Cutting planes from counting electrons and coupling spins: 10 electrons in 8 orbitals of Fe(CN)H

Fe(CN)H, linear at the metal. It lies along z. Bond lengths in Å: Fe–C 1.92; Fe–H 1.60. We keep 10 electrons in 8 localized ROHF/def2-SVP orbitals of the quintet, and freeze the other 30. Filled in the mean field: 1 = σ(Fe–C), 2 = dyz(Fe), 3 = σ(Fe–H). Half filled: 4 = d(Fe), 5 = dxy(Fe), 6 = dxz(Fe), 7 = d′(Fe). Empty: 8 = σ*(C–Fe–H).

H = Σ h_pq E_pq + ½ Σ (pq|rs)(E_pq E_rs − δ_qr E_ps), where E_pq = a_p†a_q + b_p†b_q, and a and b annihilate up and down electrons. Our bounds are for this finite model, defined by these rounded integrals, with h_pq = h_qp, (pq|rs) = (qp|rs) = (rs|pq) and all others zero. Repulsion integrals under 8 were replaced by their mean field. All energies are in millihartree.
h11 = −3790, h22 = −6217, h33 = −3482, h44 = −6231, h55 = −6258, h66 = −6289, h77 = −6031, h88 = −3064, h13 = −167, h14 = 172, h17 = −396, h18 = 120, h34 = 190, h37 = −431, h38 = 189, h47 = −84, h48 = −245, h78 = 710
(11|11) = 614, (11|22) = 367, (11|33) = 193, (11|44) = 351, (11|55) = 349, (11|66) = 366, (11|77) = 358, (11|88) = 304, (22|22) = 892, (22|33) = 357, (22|44) = 828, (22|55) = 842, (22|66) = 839, (22|77) = 829, (22|88) = 364, (33|33) = 525, (33|44) = 346, (33|55) = 345, (33|66) = 358, (33|77) = 350, (33|88) = 334, (44|44) = 923, (44|55) = 884, (44|66) = 868, (44|77) = 805, (44|88) = 363, (55|55) = 935, (55|66) = 859, (55|77) = 815, (55|88) = 363, (66|66) = 929, (66|77) = 822, (66|88) = 366, (77|77) = 843, (77|88) = 361, (88|88) = 301
(17|17) = 10, (18|18) = 45, (24|24) = 39, (25|25) = 35, (26|26) = 35, (27|27) = 19, (37|37) = 11, (38|38) = 68, (45|45) = 22, (46|46) = 29, (47|47) = 39, (48|48) = 10, (56|56) = 36, (57|57) = 36, (67|67) = 31, (78|78) = 36
(11|13) = 12, (11|18) = 100, (11|34) = −8, (11|37) = 17, (11|38) = −26, (11|48) = 11, (11|78) = −29, (22|13) = 20, (22|14) = −26, (22|17) = 60, (22|18) = −29, (22|34) = −29, (22|37) = 64, (22|38) = −39, (22|47) = 22, (22|48) = 39, (22|78) = −126, (33|13) = −14, (33|14) = −8, (33|17) = 17, (33|18) = −26, (33|37) = 18, (33|38) = 103, (33|48) = 10, (33|78) = −24, (44|13) = 20, (44|14) = −27, (44|17) = 56, (44|18) = −33, (44|34) = −30, (44|37) = 59, (44|38) = −44, (44|47) = 17, (44|48) = 46, (44|78) = −119, (55|13) = 20, (55|14) = −25, (55|17) = 56, (55|18) = −33, (55|34) = −28, (55|37) = 58, (55|38) = −45, (55|47) = 29, (55|48) = 40, (55|78) = −120, (66|13) = 20, (66|14) = −27, (66|17) = 62, (66|18) = −31, (66|34) = −31, (66|37) = 66, (66|38) = −41, (66|48) = 48, (66|78) = −127, (77|13) = 20, (77|14) = −25, (77|17) = 62, (77|18) = −30, (77|34) = −28, (77|37) = 65, (77|38) = −40, (77|47) = 16, (77|48) = 38, (77|78) = −129, (88|17) = 12, (88|37) = 14, (88|38) = 32, (88|48) = 9, (88|78) = −26
(13|38) = −11, (17|37) = 8, (17|78) = −16, (24|56) = −18, (25|46) = 12, (25|67) = 14, (26|57) = −17, (37|78) = −18, (46|67) = 11, (48|78) = −10, (57|58) = −8

How far can a lower bound on the energy E of the lowest quintet be raised by linear inequalities that can be derived by hand, with no new matrix conditions? The variational 2-RDM (two-electron reduced density matrix) lower bound, or bootstrap, is a semidefinite program. Its unknowns are the one- and two-body moments (expectation values), and it minimizes ⟨H⟩ under conditions that the true state meets. The moments that it finds, the minimizer, need not be those of any state. They can be taken real, and averaged over spin rotations and the changes of orbitals' signs that leave H unchanged. For an open shell, averaging over rotations makes the program smaller but the bound weaker. We start with the sum rules ⟨N⟩ = 10, ⟨E_pq N⟩ = 10⟨E_pq⟩ and ⟨S²⟩ = 6, and with ⟨O†O⟩ ≥ 0 for every O that removes two electrons (the P condition), adds two (Q) or moves one (G). At each step we try several further conditions, and keep the cheapest that gains at least half as much as the best.

For orbital 1, say, α1 = a1†a1, β1 = b1†b1, α1′ = 1 − α1, n1 = E11, m1 = 2 − n1, q1 = n1 − 1, S1 is its spin, and z1, s1 and d1 project on zero, single and double occupation. A configuration lists the number of electrons in each orbital. The upper bound comes from a trial state, here the lowest quintet eigenvector, at −29062.978. Its main configurations, with their weights rounded down, are 22211110 98.9%, 22011112 0.44%, 22111111 0.30%, 12211111 0.09%, 02211112 0.08%, 22211101 0.04%. Numbers are computed in floating point unless they are called proved. Proved bounds are rounded outwards. Unproved energies and gains can be off by 1 in their last digit, as we round them so that they add up. Working uses the printed numbers, an expectation value given without working uses the unrounded moments, and a 0 may be a small number rounded.

Step 1. P, Q and G give −29093.007, which leaves a gap of 30.029. We show a few of the moments, rounded, in units of 10⁻³. We mostly pick ones that differ a lot from the trial state's, or that a test below depends on.
moment | meaning | trial state | minimizer
m2 | holes in dyz(Fe) | 0 | 769
q4 | excess electrons in d(Fe) | 0 | 193
q5 | excess electrons in dxy(Fe) | 0 | 215
S2·S4 | spin correlation of dyz(Fe) and d(Fe) | 0 | 165
S2·S5 | spin correlation of dyz(Fe) and dxy(Fe) | 0 | 135
S5·S8 | spin correlation of dxy(Fe) and σ*(C–Fe–H) | 1 | −9
E52E67 | electrons from dyz(Fe) to dxy(Fe) and from d′(Fe) to dxz(Fe) | 0 | −84
Against the trial state, the minimizer changes the terms of H that move no electrons by +2.61. Among the others, it saves most on moving two electrons from dyz(Fe) and d′(Fe) to dxy(Fe) and dxz(Fe) (−5.19), then an electron from d(Fe) to d′(Fe) (−4.77), then two electrons from dyz(Fe) and dxy(Fe) to dxz(Fe) and d′(Fe) (−2.90).

To find the numbered tests, we scan thousands of simple inequalities at the minimizer, and pick a few that it breaks, favouring short ones with a large estimated gain.

(1) X = q4 + q5, the electrons in d(Fe) and dxy(Fe) less 2, takes integer values, so X² ≥ X.
⟨X⟩ = ⟨q4 + q5⟩ = 193 + 215 = 408
⟨X²⟩ = ⟨2 − s4 − s5 + 2 q4q5⟩ = 2000 − 807 − 781 + 2(−93) = 226
⟨½X(X − 1)⟩ = ½(226) − ½(408) = −91, which is impossible. The trial state gives 0.

(2) Let T = S4 + S5, the spin of d(Fe) and dxy(Fe), and R = S − T. They must couple to spin 2, so T·S = ½(S² + T² − R²) is 0 if T² = 0, and otherwise has these ranges: T² = ¾, −1 to 3/2; T² = 2, −2 to 3. So 3 + 6 T² − 5 T·S ≥ 0.
⟨T²⟩ = ⟨¾ s4 + ¾ s5 + 2 S4·S5⟩ = ¾(807) + ¾(781) + 2(124) = 1439
⟨T·R⟩ = ⟨S1·S4 + S2·S4 + S3·S4 + S4·S6 + S4·S7 + S4·S8 + S1·S5 + S2·S5 + S3·S5 + S5·S6 + S5·S7 + S5·S8⟩ = 1 + 165 + 3 + 140 + 178 + 4 + 1 + 135 + 4 + 167 + 159 + (−9) = 948
With T·S = T² + T·R, ⟨3 + 6 T² − 5 T·S⟩ = ⟨3 + T² − 5 T·R⟩ = 3000 + 1439 − 5(948) = −301, which is impossible. The trial state gives 0.4.

(3) W = 2 S5·S8 + S7·S8 vanishes unless σ*(C–Fe–H) has an unpaired electron. If only orbital 5 has one too, W ≥ −3/2, and if only 7 has, W ≥ −¾. If both have, W is ¾ in the quartet and −¾ ± ½√3 in the doublets. So, rounding down, W ≥ −(13/8) s8.
⟨(13/8) s8 + 2 S5·S8 + S7·S8⟩ = (13/8)(3) + 2(−9) + (−6) ≈ −19.1, which is impossible. The trial state gives 8.5. Mixing in 19.1/27.6 ≈ 69% of the trial state would repair it, so alone it can close at most that much of the gap.

A triangle inequality says that the probabilities of an occupation pattern on three spin orbitals and of its opposite have a nonnegative sum.
A condition's cost is its number of Lagrange multipliers: one for an equation or inequality, and r(r + 1)/2 for each spin block with r rows, which makes 6304 for P, Q and G. Its gain is the rise in the bound when we add it and solve again.
condition | cost | gain
(1) alone | 1 | 2.547
(2) alone | 1 | 2.192
(3) alone | 1 | 0.123
(1), (2) and (3) | 3 | 2.807
(1) for every choice of orbitals | 28 | 8.407
(2) for every choice of orbitals | 28 | 6.629
(3) for every choice of orbitals | 336 | 0.208
all triangle inequalities | 1120 | 0.309
We keep (1) for every choice of orbitals, and the gap falls to 21.622.

Step 2. The unit is now 10⁻⁴.
moment | meaning | trial state | minimizer
d8 | σ*(C–Fe–H) doubly occupied | 54 | 121
m2 | holes in dyz(Fe) | 0 | 7458
q7 | excess electrons in d′(Fe) | 2 | 1541
m3n8 | holes in σ(Fe–H) times electrons in σ*(C–Fe–H) | 210 | 387
E74 | an electron from d(Fe) to d′(Fe) | 1 | −31

(4) X = α7 + α8 − α3′ takes integer values, so X(X − 1) ≥ 0.
⟨½X(X − 1)⟩ = ⟨α3′ − α3′α7 − α3′α8 + α7α8⟩ = 112 − 91 − 96 + 33 = −42, which is impossible. The trial state gives 6.6.

(5) W = 2 S7·S8 + S5·S8 vanishes unless σ*(C–Fe–H) has an unpaired electron. If only orbital 7 has one too, W ≥ −3/2, and if only 5 has, W ≥ −¾. If both have, W is ¾ in the quartet and −¾ ± ½√3 in the doublets. So, rounding down, W ≥ −(13/8) s8.
⟨(13/8) s8 + 2 S7·S8 + S5·S8⟩ = (13/8)(31) + 2(−72) + (−63) ≈ −157, which is impossible. The trial state gives 67. So alone it can close at most 157/224 ≈ 70% of the gap.

(6) X = q7 + n8 − m3, the electrons in σ(Fe–H), d′(Fe) and σ*(C–Fe–H) less 3, takes integer values, so X² ≥ X.
⟨X⟩ = ⟨q7 + n8 − m3⟩ = 1541 + 272 − 223 = 1590
⟨X²⟩ = ⟨1 + m3 + n8 + 2 z3 − s7 + 2 d8 − 2 m3q7 − 2 m3n8 + 2 q7n8⟩ = 10000 + 223 + 272 + 2(77) − 8446 + 2(121) − 2(90) − 2(387) + 2(−46) = 1399
⟨½X(X − 1)⟩ = ½(1399) − ½(1590) = −95.5, which is impossible. The trial state gives 9.

condition | cost | gain
(4) alone | 1 | 0.353
(5) alone | 1 | 0.246
(6) alone | 1 | 0.155
(2) alone | 1 | 0.064
(4), (5) and (6) | 3 | 0.489
(2) for every choice of orbitals | 28 | 0.695
(4) for every choice of orbitals | 56 | 0.353
(6) for every choice of orbitals | 56 | 0.337
(5) for every choice of orbitals | 336 | 0.268
all triangle inequalities | 1120 | 0.492
The last addition has cut the gain of (2) from 2.192 to 0.064. We keep (4) alone, and the gap falls to 21.269.

Step 3. The unit is now 10⁻³.
moment | meaning | trial state | minimizer
d8 | σ*(C–Fe–H) doubly occupied | 5 | 11
m2 | holes in dyz(Fe) | 0 | 750
S2·S7 | spin correlation of dyz(Fe) and d′(Fe) | 0 | 149
S5·S8 | spin correlation of dxy(Fe) and σ*(C–Fe–H) | 1 | −7
E74 | an electron from d(Fe) to d′(Fe) | 0 | 2

(7) The spin of dxy(Fe) can couple to σ*(C–Fe–H) only while that holds one electron, and S5·S8 is −¾ in a singlet and ¼ in a triplet. So S5·S8 ≥ −¾ s8.
⟨¾ s8 + S5·S8⟩ = ¾(3) + (−7) = −4.75, which is impossible. The trial state gives 4.4. So alone it can close at most 4.75/9.15 ≈ 52% of the gap.

condition | cost | gain
(7) alone | 1 | 0.058
(2) for every choice of orbitals | 28 | 0.342
(7) for every choice of orbitals | 56 | 0.105
all triangle inequalities | 1120 | 0.139
We keep (2) for every choice of orbitals, and the gap falls to 20.927.

In one more step we solve with 4 conditions, but the one that we would keep narrows the gap by under 1%. We stop without it.

Erdahl's T1 condition is ⟨O†O + OO†⟩ ≥ 0 for any sum O of products of three annihilators. The three-body terms cancel. T2 is like T1, but for products of a creator followed by two annihilators. T2′ extends T2 by letting each of its two squares add its own single annihilators, on any of the same orbitals, to O.
These three additions cost 57, and close 30% of the gap. Leaving out each addition in turn would lose 2.278, 0.000 and 0.342. So (4) could now be dropped. For comparison, P, Q and G would leave 28.303 with all of T1 at a cost of 15792, or 15.734 with all of T2′ at a cost of 164856. On top of all of T2′, our inequalities would still gain 3.797, so it doesn't imply them all.

For the member of the multiplet with Sz = S, which S₊ annihilates, instead of the average over rotations, P, Q and G alone would cost 18200 and leave an energy gap of 0.054.

For the conditions that we kept, the Lagrange multipliers write H as a constant plus terms with nonnegative expectation values (a sum-of-squares certificate, too long to print). Rounding them and the trial state, checking in exact arithmetic and rounding the result outwards proves −29083.906 ≤ E ≤ −29062.978.
Evaluating the certificate in the trial state shows where the remaining gap is, rounded so as to add up: 0.198 in P, 1.139 in Q, 19.525 in G, 0.049 in (1) for every choice of orbitals, 0.005 in (4) and 0.011 in (2) for every choice of orbitals.